A wire network of eight cells at flux 1/3 per square

· · · 1 ·
· 2 · 1 ·
3 3 4 1 ·
3 5 6 7 8
3 · · 7 8

Equal digits mark the unit squares of one cell, and thin wires follow the cells' outlines. With f = 1/3 flux quanta per square, bound the lowest eigenvalue λ of (−i d/ds − a)², where a is the vector potential along a wire and junctions are Kirchhoff. In a superconductor, λ sets the Little–Parks shift of Tc.

Bounds are rounded outwards (lower ones down, upper ones up). Percentages come from the printed bounds.

From the picture's lower left corner, the junctions are at A(1, 3), B(2, 3), C(3, 3), D(2, 2), E(3, 2), F(4, 2), G(1, 1), H(2, 1), I(3, 1), J(4, 0). A ring of length P whose flux is δ from an integer costs at least (2πδ/P)². Share out each wire's kinetic energy among rings:

cells enclosed | wires | P | flux | level | share | share×level ≥
2 | AB AB′ | 4 | 1/3 | π²/36 | 1/5 | 0.0548
3 | AB AG BD DG | 10 | 4/3 | π²/225 | 1/5 | 0.0087
4 | BC BD CE DE | 4 | 1/3 | π²/36 | 1/10 | 0.0274
5 | DG DH GH | 4 | 1/3 | π²/36 | 1/10 | 0.0274
6 | DE DH EI HI | 4 | 1/3 | π²/36 | 1/10 | 0.0274
7 | EF EI FJ IJ | 6 | 2/3 | π²/81 | 1/10 | 0.0121
8 | FJ FJ′ | 6 | 2/3 | π²/81 | 1/5 | 0.0243
1, 4 | BC BD CF DE EF | 10 | 4/3 | π²/225 | 2/5 | 0.0175
1, 7 | CE CF EI FJ IJ | 12 | 5/3 | π²/324 | 1/2 | 0.0152
3, 4 | AB AG BC CE DE DG | 12 | 5/3 | π²/324 | 1/5 | 0.0060
3, 5 | AB AG BD DH GH | 10 | 5/3 | π²/225 | 3/10 | 0.0131
7, 8 | EF EI FJ′ IJ | 8 | 4/3 | π²/144 | 1/10 | 0.0068
6, 7, 8 | DE DH EF FJ′ HI IJ | 10 | 5/3 | π²/225 | 1/10 | 0.0043
3, 4, 5, 6 | AB AG BC CE EI GH HI | 12 | 7/3 | π²/324 | 1/10 | 0.0030
1, 2, 3, 4, 5 | AB′ AG BC CF DE DH EF GH | 20 | 10/3 | π²/900 | 1/10 | 0.0010
2, 3, 4, 5, 6 | AB′ AG BC CE EI GH HI | 14 | 8/3 | π²/441 | 1/10 | 0.0022

No wire's shares may exceed 1 in all, and each wire collects share×level from every ring through it. The phase θ is for later.

wire | cells beside it | ℓ | θ = 2πf∫x dy | share used | cost per probability
AB | 2, 3 | 1 | 0 | 1 | 0.0548 + 0.0087 + 0.0060 + 0.0131 + 0.0030 = 0.0856
AB′ | 2 | 3 | −2π/3 | 2/5 | 0.0548 + 0.0010 + 0.0022 = 0.0580
AG | 3 | 6 | 2π/3 | 1 | 0.0087 + 0.0060 + 0.0131 + 0.0030 + 0.0010 + 0.0022 = 0.0340
BC | 4 | 1 | 0 | 1 | 0.0274 + 0.0175 + 0.0060 + 0.0030 + 0.0010 + 0.0022 = 0.0571
BD | 3, 4 | 1 | −4π/3 | 1 | 0.0087 + 0.0274 + 0.0175 + 0.0131 = 0.0667
CE | 1, 4 | 1 | −2π | 1 | 0.0274 + 0.0152 + 0.0060 + 0.0030 + 0.0022 = 0.0538
CF | 1 | 6 | −4π | 1 | 0.0175 + 0.0152 + 0.0010 = 0.0337
DE | 4, 6 | 1 | 0 | 1 | 0.0274 + 0.0274 + 0.0175 + 0.0060 + 0.0043 + 0.0010 = 0.0836
DG | 3, 5 | 2 | −2π/3 | 1/2 | 0.0087 + 0.0274 + 0.0060 = 0.0421
DH | 5, 6 | 1 | −4π/3 | 7/10 | 0.0274 + 0.0274 + 0.0131 + 0.0043 + 0.0010 = 0.0732
EF | 1, 7 | 1 | 0 | 4/5 | 0.0121 + 0.0175 + 0.0068 + 0.0043 + 0.0010 = 0.0417
EI | 6, 7 | 1 | −2π | 1 | 0.0274 + 0.0121 + 0.0152 + 0.0068 + 0.0030 + 0.0022 = 0.0667
FJ | 7, 8 | 2 | −16π/3 | 4/5 | 0.0121 + 0.0243 + 0.0152 = 0.0516
FJ′ | 8 | 4 | −20π/3 | 2/5 | 0.0243 + 0.0068 + 0.0043 = 0.0354
GH | 5 | 1 | 0 | 7/10 | 0.0274 + 0.0131 + 0.0030 + 0.0010 + 0.0022 = 0.0467
HI | 6 | 1 | 0 | 2/5 | 0.0274 + 0.0043 + 0.0030 + 0.0022 = 0.0369
IJ | 7 | 2 | −2π | 4/5 | 0.0121 + 0.0152 + 0.0068 + 0.0043 = 0.0384

The cheapest wire bounds the whole, so λ ≥ 0.0337, set by CF. From above, London's trial state has constant modulus. If its phase winds (1, 0, 2, 0, 0, 0, 1, 1) times around the cells, its loop currents 2πj obey Kirchhoff's equations, with lengths as resistances and winding − flux as the source:

8j₁ − j₄ − j₇ = 1 − 1
4j₂ − j₃ = −1/3
−j₂ + 10j₃ − j₄ − 2j₅ = 2 − 4/3
−j₁ − j₃ + 4j₄ − j₆ = −1/3
−2j₃ + 4j₅ − j₆ = −1/3
−j₄ − j₅ + 4j₆ − j₇ = −1/3
−j₁ − j₆ + 6j₇ − 2j₈ = 1 − 2/3
−2j₇ + 6j₈ = 1 − 2/3

Thus j ≈ (−0.00601, −0.07622, 0.02844, −0.10776, −0.09915, −0.12014, 0.05968, 0.07545), and Σj×(right side) ≈ 0.19843. Times 4π², over the total length 35, this gives λ ≤ 0.2239. The windings (1, 0, 2, 0, 0, 1, 0, 1) give the next-lowest value, 0.2599.

Solving on each wire gives an exact count. The levels below k² number Σ⌊kℓ/π⌋ plus the negative pivots of the Hermitian matrix with diagonal Σ cot kℓ and off-diagonals −Σexp(iθ)/sin kℓ.

Here every kℓ is below π, so only the pivots count.

k | pivots, A to J | count
0.3544 | 2.64, 6.27, 3.46, 7.44, 7.56, 1.02, 2.24, 3.38, 2.57, 0.0075 | 0
0.3545 | 2.64, 6.27, 3.46, 7.44, 7.55, 1.01, 2.24, 3.37, 2.56, −0.010 | 1

The count gives 0.125599 ≤ λ ≤ 0.125671. The rings reach 27% of that upper bound, and London's exceeds it by 78%.

The three methods at this and other fields:

flux f | rings' bound, best shares | λ | London's bound | windings
1/16 | 0.0246 | 0.0424 to 0.0425 | 0.0438 | (0, 0, 0, 0, 0, 0, 0, 0)
1/8 | 0.0385 | 0.0926 to 0.0927 | 0.120 | (0, 0, 1, 0, 0, 0, 0, 0)
3/16 | 0.0417 | 0.0877 to 0.0878 | 0.154 | (1, 0, 1, 0, 0, 0, 1, 0)
1/4 | 0.0503 | 0.112 to 0.113 | 0.177 | (1, 0, 1, 0, 0, 0, 1, 0)
1/3 | 0.0360 | 0.125599 to 0.125671 | 0.224 | (1, 0, 2, 0, 0, 0, 1, 1)
3/8 | 0.0604 | 0.117 to 0.118 | 0.247 | (1, 0, 2, 0, 0, 0, 1, 1)
1/2 | 0.0526 | 0.0919 to 0.0920 | 0.262 | (2, 1, 2, 0, 0, 1, 1, 1)